The low levels of BeH₃⁶⁺ as an uneven chain

Nuclei 1–4, of charges 1, 1, 4, 1, are fixed on the z axis at 0, 1.2, 2.4 and 4.8. An electron in ℝ³, at distances r₁, …, r₄ from them, has H = −½Δ − 1/r₁ − 1/r₂ − 4/r₃ − 1/r₄ in atomic units. Which levels lie below −2.645, and in what order?

Bounds are rounded outwards (lower ones down, upper ones up). Gaps come from the printed bounds, as does the estimate's percentage error, which is rounded down.

The point group is C∞v, and no two sites are equivalent. Sectors with axial angular momentum 0, 1, 2 are σ, π, δ; π is 2-fold. The second level of σ is called 2σ. One s orbital on each of the 4 sites spans 4×σ, and the 12 p orbitals span 4×σ and 4×π.

Charge 4 alone has shells at −8, −2 and −8/9, and the others add −1.67 at its site. First-order perturbation theory within each shell is uncertified, and its states needn't resemble the true ones. Matched to each sector's levels by rank, it puts 1σ near −9.666, 2σ near −3.978, 1π near −3.428, 3σ near −3.339 and 4σ near −2.365.

By Birman–Schwinger, the levels below −(2.3)²/2 are as many as the eigenvalues above 2.3 of Σ ZᵢPᵢₙ/n, where Zᵢ is site i's charge and Pᵢₙ projects on its shell n of Sturmians (hydrogen orbitals with exponent 2.3) in the inner product of −½Δ + 2.645. Past shell N, replacing 1/n by 0 can only lower that count, and by 1/(N+1) only raise it. The larger count is finite once 7/(N+1) < 2.3, from N = 3 on. Interval arithmetic gives these numbers of levels in each sector, and of states in all:
N | σ | π | others | states | time
2 | ≥2 | ≥0 | ≥0 | ≥2 | 20 ms
3 | 3–6 | 1 | 0 | 5–8 | 40 ms
4 | 3–5 | 1 | 0 | 5–7 | 50 ms
6 | 3–4 | 1 | 0 | 5–6 | 60 ms
8 | 4 | 1 | 0 | 6 | 90 ms
Once angular momentum 3 has no level, the centrifugal term empties all higher ones. So exactly 6 states, not counting spin, lie below −2.645.

Moving the exponent from 2.3 until a count changes encloses each level E.
level | N=4 (0.2 s) | N=8 (0.3 s) | N=20 (4.2 s) | functions | last gap/(−E)
1σ | [−10.8, −8.5] | [−9.92, −9.31] | [−9.70, −9.63] | 840 | 0.7%
2σ | [−4.57, −3.84] | [−4.33, −4.20] | [−4.289, −4.278] | 840 | 0.3%
3σ | [−3.70, −2.95] | [−3.46, −3.28] | [−3.388, −3.367] | 840 | 0.6%
4σ | [−3.13, −2.28] | [−2.83, −2.65] | [−2.770, −2.755] | 840 | 0.5%
1π | [−3.69, −2.98] | [−3.495, −3.421] | [−3.4761, −3.4732] | 760 | 0.08%
Of 4 pairs of levels in different sectors, these columns order 2, 3 and 4. N = 20 proves 1σ < 2σ < 1π < 3σ < 4σ.

The first excitation, to 2σ, costs between 5.34 and 5.43. Among the pairs of levels in different sectors that the first-order estimate orders, these bounds confirm 4 and reverse none. The estimate −2.365 for 4σ is at least 14% too high.

With all lengths times 0.5, N = 20 gives 1σ in [−11.360, −11.338], 2σ in [−5.5437, −5.5391], 1π in [−4.34406, −4.34348], 3σ in [−4.3651, −4.3552] and 4σ in [−2.9567, −2.9535]. So on the way 1π crosses 3σ.